10 repelling beads joined by 12 springs into two beads bridged by strands of 2, 2, 3 and 5 springs

Classical beads a to j move in three dimensions. Each of the springs ab, af, bc, be, bj, cd, de, df, dg, gh, hi, ij has the energy r²/2, and each of the 45 pairs of beads adds 1/r, r being their distance. Springs can cross. Enclose the lowest energy E₀.

Bounds are rounded outwards (lower ones down, upper ones up), the best c down, and energies in other dimensions up. Unless stated otherwise, gaps come from the printed bounds, and shares of the gap are rounded so that they add up.

For any w > 0, 1/r ≥ m(w) − wr²/2 with m = (3/2)w^(1/3), and equality at w = 1/r³. Giving each pair a weight w leaves Σ m(w) plus a quadratic form in the positions, with the matrix Ω = L − L(w), where L is the springs' graph Laplacian and L(w) that of the weights. So Ω ⪰ 0 proves E₀ ≥ Σ m(w).

Equal weights. The degrees are 2, 4, 2, 4, 2, 2, 2, 2, 2, 2, and det(λ − L) = λ(λ − 2)(λ⁴ − 10λ³ + 30λ² − 32λ + 10)(λ⁴ − 12λ³ + 50λ² − 84λ + 46). Its lowest nonzero root, 0.5372, must cover the eigenvalue 10w of L(w), so w = 0.05372 and E₀ ≥ 25.46.

Paths. There are 12, 18, 13, 2 pairs at graph distances D = 1, 2, 3, 4. Try w = c/D³. By Cauchy–Schwarz a pair's r² is at most D times the sum of r² along a shortest path, so it loads each spring there by c/D², shared equally among such paths. The loads, divided by c, are
bj dg: 1 + 4/4 + 6/9 + 1/16 = 2.7292
ab df: 1 + 4/4 + 2/9 + 1/16 = 2.2847
gh ij: 1 + 2/4 + 5/9 + 1/16 = 2.1181
bc be cd de: 1 + 3/4 + 2/9 = 1.9722
hi: 1 + 2/4 + 3/9 + 1/16 = 1.8958
af: 1 + 2/4 + 2/9 + 1/16 = 1.7847
Loads up to 1 keep Ω ⪰ 0, so c ≈ 0.3664. The unrounded c gives m ≈ 1.0734, 0.5367, 0.3578, 0.2683 and E₀ ≥ 27.72. Testing Ω directly allows c = 0.4906, for 30.56.

Free weights. E is convex in the Gram matrix of the beads, so its minimum in 9 dimensions is easy to find, and its unrounded distances give the best w, here rounded down.
pairs | D | r | w | m | r in 3D
ab df | 1 | 1.418 | 0.351 | 1.0581 | 1.44
af | 1 | 1.217 | 0.554 | 1.2320 | 1.24
bc be cd de | 1 | 1.278 | 0.479 | 1.1736 | 1.25
bj dg | 1 | 1.557 | 0.264 | 0.9623 | 1.57
gh ij | 1 | 1.329 | 0.425 | 1.1278 | 1.34
hi | 1 | 1.275 | 0.482 | 1.1761 | 1.29
ac ae cf ef | 2 | 1.934 | 0.138 | 0.7751 | 1.78
ad bf | 2 | 2.020 | 0.121 | 0.7419 | 2.06
aj fg | 2 | 2.755 | 0.0478 | 0.5444 | 3.00
bd | 2 | 1.702 | 0.202 | 0.8801 | 1.75
bi dh | 2 | 2.645 | 0.054 | 0.5670 | 2.65
ce | 2 | 1.543 | 0.272 | 0.9719 | 1.79
cg cj eg ej | 2 | 2.359 | 0.0761 | 0.6357 | 2.20
gi hj | 2 | 2.259 | 0.0867 | 0.6639 | 2.29
ag fj | 3 | 3.282 | 0.0282 | 0.4566 | 3.51
ai fh | 3 | 3.755 | 0.0188 | 0.3989 | 4.06
bg dj | 3 | 2.623 | 0.0554 | 0.5718 | 2.67
bh di | 3 | 3.028 | 0.036 | 0.4953 | 3.05
ch ci eh ei | 3 | 3.091 | 0.0338 | 0.4850 | 2.87
gj | 3 | 2.617 | 0.0558 | 0.5732 | 2.67
ah fi | 4 | 3.956 | 0.0161 | 0.3788 | 4.26
Ω has the diagonal 0.587, 1.959, 0.274, 1.959, 0.274, 0.587, 0.885, 0.814, 0.814, 0.885, and exact elimination finds only the positive pivots 0.587, 1.24, 0.132, 0.315, 0.004, 0.003, 0.162, 0.008, 0.007. So E₀ ≥ 33.04. Weights of 14 digits (<0.01 s) give 33.059, and with the best of 150 descents in 3D,
33.059 ≤ E₀ ≤ 33.153.

Relative to the upper bound, the gap is 23% with equal weights, 16% with paths, 7.8% with the best c and 0.28% with free weights. The relaxed optimum spans 4 dimensions (numerically), with Σx² = 17.4, 6.43, 2.03, 1.19 along its principal axes. The trial has Σx² = 19.6, 6.69, 1.60. Of the gap, from unrounded values, 0.4% is the quadratic form Ω, and the tangents lose 99.6%, led by the rows of ce (23.9%), ac (21.6%) and cg (12.9%). The best energies found in 1D (43.016) and in 2D (33.943) obey the same bound.